Ground state of 6 logarithmic charges on the interval (−1, 3) beside 3 fixed charges

6 classical unit charges move on the interval (−1, 3), with the pair energy −ln|x − x′|. Each also has the energy U(x) = −3 ln|x + 1| − (1/2) ln|x| − ln|x − 3|, from a charge 3 fixed at −1, a charge 1/2 fixed at 0 and a charge 1 fixed at 3. Find the lowest energy E₀, and how many charges lie on each side of 0.

Bounds, including the cost of any other n, are rounded outwards (lower ones down, upper ones up). Gaps come from the printed bounds.

With the order fixed, and the number n of charges left of 0, every term is convex, so the energy lies above its tangent plane and a stationary point is that sector's minimum. Following Stieltjes, let y = Π(x − x_i). The force on x_i from the other mobile charges is y″/(2y′), and must equal U′ = −3/(x + 1) − (1/2)/x − 1/(x − 3). So (x³ − 2x² − 3x)y″ + (9x² − 18x − 3)y′ vanishes at all 6 zeros of y, and is a multiple of y. The leading power fixes the factor as 84x + λ, with λ still free.

Moving 84xy to the left leaves a tridiagonal eigenvalue problem for λ:
1 ↦ −84x
x ↦ −75x² − 18x − 3
x² ↦ −64x³ − 40x² − 12x
x³ ↦ −51x⁴ − 66x³ − 27x²
x⁴ ↦ −36x⁵ − 96x⁴ − 48x³
x⁵ ↦ −19x⁶ − 130x⁵ − 75x⁴
x⁶ ↦ −168x⁶ − 108x⁵
The leading minors of λ minus this matrix, by the three-term recursion, are
λ
λ² + 18λ − 252
λ³ + 58λ² − 432λ − 10080
λ⁴ + 124λ³ + 1668λ² − 69696λ − 229824
λ⁵ + 220λ⁴ + 11124λ³ − 51552λ² − 5863104λ + 2612736
λ⁶ + 350λ⁵ + 37024λ⁴ + 1059768λ³ − 17068464λ² − 571411584λ + 960180480
λ⁷ + 518λ⁶ + 93772λ⁵ + 6828360λ⁴ + 138146112λ³ − 3333128832λ² − 83005876224λ + 155948986368

The last has 7 real roots. Each gives a y with a different n, as isolating its zeros in interval arithmetic shows, so every sector is covered. Σx and E use the unrounded zeros.
λ | Σx | zeros | n | E, at least
−208.85 | −2.15 | −0.781, −0.599, −0.411, −0.238, −0.102, −0.02 | 6 | 25.2658
−150.94 | 0.898 | −0.736, −0.522, −0.312, −0.137, −0.027, 2.631 | 5 | 8.5782
−100.427 | 3.556 | −0.676, −0.423, −0.194, −0.04, 2.142, 2.746 | 4 | −3.4368
−57.588 | 5.811 | −0.595, −0.294, −0.064, 1.631, 2.336, 2.798 | 3 | −11.4311
−23.023 | 7.63 | −0.484, −0.128, 1.129, 1.855, 2.433, 2.826 | 2 | −15.9833
1.764 | 8.935 | −0.336, 0.643, 1.333, 1.966, 2.486, 2.842 | 1 | −17.741721
21.064 | 9.951 | 0.257, 0.831, 1.453, 2.037, 2.52, 2.853 | 0 | −17.3795
Each sector attains its E, so −17.741721 ≤ E₀ ≤ −17.741720, with n = 1. Any other n costs at least 0.36 more. For n = 1, y ≈ x⁶ − 8.935x⁵ + 29.70x⁴ − 43.80x³ + 24.10x² + 2.349x − 3.995.

Cluster bounds, for comparison. Averaging over all subsets of m charges, E is 30/(m(m − 1)) times the mean energy of a subset in the weaker field tU, with t = (m − 1)/5. The same equation gives a subset's minimum. The last column is the gap per pair, relative to the unit coupling.
m | t | best positions | minimum | factor | lower bound | gap
2 | 1/5 | 0.578, 2.701 | −1.79169 | 15 | −26.876 | 61%
3 | 2/5 | 0.417, 1.753, 2.777 | −4.40950 | 5 | −22.048 | 29%
4 | 3/5 | −0.31, 1.076, 2.102, 2.795 | −7.92303 | 5/2 | −19.808 | 14%
5 | 4/5 | −0.325, 0.807, 1.643, 2.348, 2.824 | −12.41074 | 3/2 | −18.617 | 5.8%